A renormalized lower bound for a spin-½ chain with XXZ, ZXX, XZ, ZX and Z terms

Each site n ∈ ℤ has a spin ½, with Pauli matrices Xₙ, Yₙ, Zₙ, and

H = Σₙ [XₙXₙ₊₁Zₙ₊₂ + ZₙXₙ₊₁Xₙ₊₂ + XₙZₙ₊₁ + ZₙXₙ₊₁ − Zₙ].

Bound the ground-state energy per site, e, by consistent marginals that a matrix-product tensor compresses.

Bounds are rounded outwards (lower ones down, upper ones up). Gaps come from the printed numbers.

Take the matrix-product state with A(↑) = [[8, 1], [−1, −1]] and A(↓) = [[−1, 4], [−4, 3]]. On the entries 11, 12, 22 of a symmetric M, its transfer map M → ΣAMAᵀ is [[65, 8, 17], [−4, −28, 11], [17, −22, 10]], with leading eigenvalue 69.82. Contracting with the left and right fixed points [[0.777, 0.007], [0.007, 0.223]] and [[0.777, −0.007], [−0.007, 0.223]] (shown rounded) gives ⟨XₙXₙ₊₁Zₙ₊₂⟩ = −0.26366, ⟨ZₙXₙ₊₁Xₙ₊₂⟩ = −0.26366, ⟨XₙZₙ₊₁⟩ = −0.36707, ⟨ZₙXₙ₊₁⟩ = −0.36707 and ⟨Zₙ⟩ = 0.70367, so e ≤ −1.9651. Bond dimension χ = 48 gives e ≤ −1.99001. The best product state found has −1.82764, which puts the correlation energy at about 0.16237. Gaps to −1.99001, in brackets below, are fractions of that.

Minimizing the energy over density matrices of a window whose left and right marginals agree gives e ≥ −2.683 on 3 sites (427%), −2.077 on 4 (54%), −2.045 on 5 (34%), −2.012 on 6 (14%) and −1.9966 on 7 (4.1%), the last in 2 s.

Beyond six sites, keep only ω = (1⊗W⊗1)ρ(1⊗W⊗1)ᵀ, of side 4χ², where W sends the inner spins to the product of their matrices: ↑↑ → [[63, 7], [−7, 0]], ↑↓ → [[−12, 35], [5, −7]], ↓↑ → [[−12, −5], [−35, −7]], ↓↓ → [[−15, 8], [−8, −7]], and so on. If R and L multiply in one more spin's matrix on the right and on the left, the next length's ω′ ⪰ 0 has tr_right ω′ = (1⊗R)ω(1⊗R)ᵀ and tr_left ω′ = (L⊗1)ω(L⊗1)ᵀ. The true state meets all these conditions whatever the tensor, so each entry below is a lower bound on e. A column ends when it stalls, closes the gap or grows costly.

sites | side of ρ | the tensor above | a χ = 3 tensor with energy −1.979 | a χ = 4 tensor with energy −1.9878
8 | 256 | −1.9969 (4.2%), 0.3 s | −1.9966 (4.1%), 0.7 s | −1.9966 (4.1%), 4 s
12 | 4096 | −1.9955 (3.4%), 0.4 s | −1.9940 (2.5%), 2 s | −1.99079 (0.48%), 10 s
16 | 65536 | −1.9955 (3.4%), 0.6 s | −1.9940 (2.5%), 3 s | −1.99068 (0.41%), 18 s
24 | 2²⁴ | not run | not run | −1.99067 (0.41%), 35 s

Compression leaves a gap of 0.00066 at best in this table, 10 times smaller than the 0.00659 of seven full sites. A random χ = 2 tensor gives −1.9965 (4.0%) on 12 sites. Altogether −1.99067 ≤ e ≤ −1.99001. The lower bound comes from the table's entry for 24 sites and χ = 4, and the upper from the state with χ = 48, by separate certificates that are not printed.

uncertified mean | optimum on 24 sites, χ = 4 | a trial state of large χ
XₙXₙ₊₁Zₙ₊₂ | −0.2836 | −0.2818
ZₙXₙ₊₁Xₙ₊₂ | −0.2836 | −0.2818
XₙZₙ₊₁ | −0.3687 | −0.3683
ZₙXₙ₊₁ | −0.3687 | −0.3683
Zₙ | 0.6861 | 0.6899